Casimir bounds for a Heisenberg magnet in a field on a graph of five sites and seven bonds

Site i has spin sᵢ and spin vector Sᵢ (ħ = 1). Enclose the lowest eigenvalue E₀ of
  (a) H = S₁·S₂ + S₁·S₃ + 4S₂·S₃ + S₂·S₄ + S₂·S₅ + S₃·S₄ + S₃·S₅ − (3/2)Σᵢ Sᵢᶻ, with all spins 1/2
  (b) H = 2S₁·S₂ + 2S₁·S₃ − S₂·S₃ + 2S₂·S₄ + 2S₂·S₅ + 2S₃·S₄ + 2S₃·S₅ − (5/2)Σᵢ Sᵢᶻ, with all spins 1/2

Bounds are rounded outwards (lower ones down, upper ones up).

(a) Giving each term its own lowest eigenvalue, E₀ ≥ −45/4. Larger blocks can do better, and the addition of angular momenta solves some of them.

If the spins of two groups of sites add up to p ≥ q, the scalar product of their spin vectors is at least −q(p + 1). Two groups of sites whose spins add up to p and q have, at total spin S, a scalar product of at least [S(S+1) − p(p+1) − q(q+1)]/2. When a block's field μ equals one of its allowed values of S, S(S+1)/2 − μS is least there. Allowing single bonds to take shares of the field, write H as the sum of the left sides in
  −S₁ᶻ ≥ −1/2
  (1/2)(−S₄ᶻ) ≥ −1/4
  S₁·S₂ ≥ −(1/2)·(3/2) = −3/4
  (1/2)S₁·S₃ ≥ −(1/2)·(1/2)·(3/2) = −3/8
  (1/2)[S₁·S₃ − (S₁ + S₃)ᶻ] ≥ (1/2)[(2 − 2·(3/4))/2 − 1] = −3/8
  4S₂·S₃ ≥ −4·(1/2)·(3/2) = −3
  S₂·S₄ − (S₂ + S₄)ᶻ ≥ (2 − 2·(3/4))/2 − 1 = −3/4
  (1/2)S₂·S₅ ≥ −3/8
  (1/2)[S₂·S₅ − (S₂ + S₅)ᶻ] ≥ −3/8
  S₃·S₄ ≥ −3/4
  S₃·S₅ − (S₃ + S₅)ᶻ ≥ −3/4
The shared terms add up: −1 − 1/2 = −3/2 for S₁ᶻ, S₂ᶻ; −1/2 − 1 = −3/2 for S₄ᶻ, S₃ᶻ, S₅ᶻ; 1/2 + 1/2 = 1 for S₁·S₃, S₂·S₅. So E₀ ≥ −33/4 = −8.25.

Allowing stars (a site with some of its neighbours), write H as the sum of the left sides in
  2S₂·S₃ ≥ −2·(1/2)·(3/2) = −3/2
  (3/4)[S₂·S₃ − (S₂ + S₃)ᶻ] ≥ (3/4)[(2 − 2·(3/4))/2 − 1] = −9/16
  (3/8)[S₂·(S₁ + S₄ + S₅) − 2(S₁ + S₂ + S₄ + S₅)ᶻ] ≥ (3/8)[(6 − 3/4 − 15/4)/2 − 4] = −39/32
  (5/8)S₂·(S₁ + S₃ + S₄ + S₅) ≥ −(5/8)·(1/2)·3 = −15/16
  (3/8)[S₃·(S₁ + S₄ + S₅) − 2(S₁ + S₃ + S₄ + S₅)ᶻ] ≥ −39/32
  (5/8)S₃·(S₁ + S₂ + S₄ + S₅) ≥ −15/16
Here 2 + 3/4 + 5/8 + 5/8 = 4 for S₂·S₃; −3/4 − (3/8)·2 = −3/2 for S₂ᶻ, S₃ᶻ; 3/8 + 5/8 = 1 for S₁·S₂, S₂·S₄, S₂·S₅, S₁·S₃, S₃·S₄, S₃·S₅; −(3/8)·2 − (3/8)·2 = −3/2 for S₁ᶻ, S₄ᶻ, S₅ᶻ. So E₀ ≥ −51/8 = −6.375.

Over all pairs of a group with total spin S, Σ Sᵢ·Sⱼ = [S(S+1) − Σ sᵢ(sᵢ+1)]/2. Allowing fully connected groups, write H as the sum of the left sides in
  (3/2)(−S₄ᶻ) ≥ −3/4
  (3/2)(−S₅ᶻ) ≥ −3/4
  S₂·S₃ ≥ −3/4
  S₁·S₂ + S₁·S₃ + S₂·S₃ − (3/2)(S₁ + S₂ + S₃)ᶻ ≥ (15/4 − 3·(3/4))/2 − 9/4 = −3/2
  S₂·S₃ + S₂·S₄ + S₃·S₄ ≥ (3/4 − 3·(3/4))/2 = −3/4
  S₂·S₃ + S₂·S₅ + S₃·S₅ ≥ −3/4
Here 1 + 1 + 1 + 1 = 4 for S₂·S₃; −1·(3/2) = −3/2 for S₁ᶻ, S₂ᶻ, S₃ᶻ. So E₀ ≥ −21/4 = −5.25.

For an upper bound, take the state with
  the singlet S₂·S₃ = −3/4
  S₁ᶻ = S₄ᶻ = S₅ᶻ = 1/2
A bond between separate factors of the state gives ⟨Sᵢᶻ⟩⟨Sⱼᶻ⟩. This gives ⟨H⟩ = 4·(−3/4) − (3/2)·(3/2) = −21/4 = −5.25. The bounds meet, so E₀ = −21/4 = −5.25.

(b) Term by term, E₀ ≥ −31/2.

Allowing single bonds to take shares of the field, write H as the sum of the left sides in
  −S₂·S₃ ≥ −1/4
  (1/2)(−S₁ᶻ) ≥ −1/4
  (1/2)(−S₄ᶻ) ≥ −1/4
  (3/2)(−S₅ᶻ) ≥ −3/4
  2[S₁·S₂ − (S₁ + S₂)ᶻ] ≥ 2[(2 − 2·(3/4))/2 − 1] = −3/2
  2S₁·S₃ ≥ −3/2
  2S₂·S₄ ≥ −3/2
  (3/2)S₂·S₅ ≥ −(3/2)·(1/2)·(3/2) = −9/8
  (1/2)[S₂·S₅ − (S₂ + S₅)ᶻ] ≥ −3/8
  2[S₃·S₄ − (S₃ + S₄)ᶻ] ≥ −3/2
  (3/2)S₃·S₅ ≥ −9/8
  (1/2)[S₃·S₅ − (S₃ + S₅)ᶻ] ≥ −3/8
Here −1/2 − 2 = −5/2 for S₁ᶻ, S₄ᶻ; −3/2 − 1/2 − 1/2 = −5/2 for S₅ᶻ; −2 − 1/2 = −5/2 for S₂ᶻ, S₃ᶻ; 3/2 + 1/2 = 2 for S₂·S₅, S₃·S₅. So E₀ ≥ −21/2 = −10.5.

Allowing stars, write H as the sum of the left sides in
  −S₂·S₃ ≥ −1/4
  (5/6)[S₁·S₃ − (S₁ + S₃)ᶻ] ≥ (5/6)[(2 − 2·(3/4))/2 − 1] = −5/8
  (5/9)[S₂·S₄ − (S₂ + S₄)ᶻ] ≥ (5/9)[(2 − 2·(3/4))/2 − 1] = −5/12
  (4/9)[S₂·S₅ − (S₂ + S₅)ᶻ] ≥ (4/9)[(2 − 2·(3/4))/2 − 1] = −1/3
  (5/18)[S₃·S₄ − (S₃ + S₄)ᶻ] ≥ (5/18)[(2 − 2·(3/4))/2 − 1] = −5/24
  (7/18)[S₃·S₅ − (S₃ + S₅)ᶻ] ≥ (7/18)[(2 − 2·(3/4))/2 − 1] = −7/24
  (4/9)[S₂·(S₁ + S₄) − (3/2)(S₁ + S₂ + S₄)ᶻ] ≥ (4/9)[(15/4 − 3/4 − 2)/2 − 9/4] = −7/9
  (5/9)[S₂·(S₁ + S₅) − (3/2)(S₁ + S₂ + S₅)ᶻ] ≥ (5/9)[(15/4 − 3/4 − 2)/2 − 9/4] = −35/36
  S₂·(S₁ + S₄ + S₅) ≥ −(1/2)·(5/2) = −5/4
  (1/9)[S₃·(S₁ + S₄) − (3/2)(S₁ + S₃ + S₄)ᶻ] ≥ (1/9)[(15/4 − 3/4 − 2)/2 − 9/4] = −7/36
  (5/9)[S₃·(S₄ + S₅) − (3/2)(S₃ + S₄ + S₅)ᶻ] ≥ −35/36
  (19/18)S₃·(S₁ + S₄ + S₅) ≥ −(19/18)·(1/2)·(5/2) = −95/72
Here 5/6 + 1/9 + 19/18 = 2 for S₁·S₃; −5/6 − (4/9)·(3/2) − (5/9)·(3/2) − (1/9)·(3/2) = −5/2 for S₁ᶻ; −5/6 − 5/18 − 7/18 − (1/9)·(3/2) − (5/9)·(3/2) = −5/2 for S₃ᶻ; 5/9 + 4/9 + 1 = 2 for S₂·S₄; −5/9 − 4/9 − (4/9)·(3/2) − (5/9)·(3/2) = −5/2 for S₂ᶻ; −5/9 − 5/18 − (4/9)·(3/2) − (1/9)·(3/2) − (5/9)·(3/2) = −5/2 for S₄ᶻ; 4/9 + 5/9 + 1 = 2 for S₂·S₅, S₁·S₂; −4/9 − 7/18 − (5/9)·(3/2) − (5/9)·(3/2) = −5/2 for S₅ᶻ; 5/18 + 1/9 + 5/9 + 19/18 = 2 for S₃·S₄; 7/18 + 5/9 + 19/18 = 2 for S₃·S₅. So E₀ ≥ −137/18 ≥ −7.6112. Allowing fully connected groups gains nothing.

Allowing bipartite blocks (two groups with every bond between them), write H as the sum of the left sides in
  −S₂·S₃ ≥ −1/4
  (1/3)(S₂ + S₃)·(S₁ + S₄ + S₅) ≥ −(1/3)·1·(5/2) = −5/6
  (5/3)[(S₂ + S₃)·(S₁ + S₄ + S₅) − (3/2)(S₁ + S₂ + S₃ + S₄ + S₅)ᶻ] ≥ (5/3)[(15/4 − 2 − 15/4)/2 − 9/4] = −65/12
Here 1/3 + 5/3 = 2 for S₁·S₂, S₂·S₄, S₂·S₅, S₁·S₃, S₃·S₄, S₃·S₅; −(5/3)·(3/2) = −5/2 for S₂ᶻ, S₃ᶻ, S₁ᶻ, S₄ᶻ, S₅ᶻ. So E₀ ≥ −13/2 = −6.5.

For an upper bound, take the state with
  S₁ + S₄ + S₅ (spin 3/2) and S₂ + S₃ (spin 1) coupled to spin 1/2 up, with scalar product −5/2 and ⟨S₁ᶻ⟩ = ⟨S₄ᶻ⟩ = ⟨S₅ᶻ⟩ = 5/18, ⟨S₂ᶻ⟩ = ⟨S₃ᶻ⟩ = −1/6
In a group of sites at its largest spin p, Sᵢ acts as sᵢ/p times the group's spin, and an inner bond gives sᵢsⱼ. The moments follow from a rule: if spins p and q are coupled to total spin S with Sᶻ = S, the first has the mean z component [S(S+1) + p(p+1) − q(q+1)]/(2S + 2). This gives ⟨H⟩ = 2·(−5/12) + 2·(−5/12) − 1/4 + 2·(−5/12) + 2·(−5/12) + 2·(−5/12) + 2·(−5/12) − (5/2)·(1/2) = −13/2 = −6.5. The bounds meet, so E₀ = −13/2 = −6.5.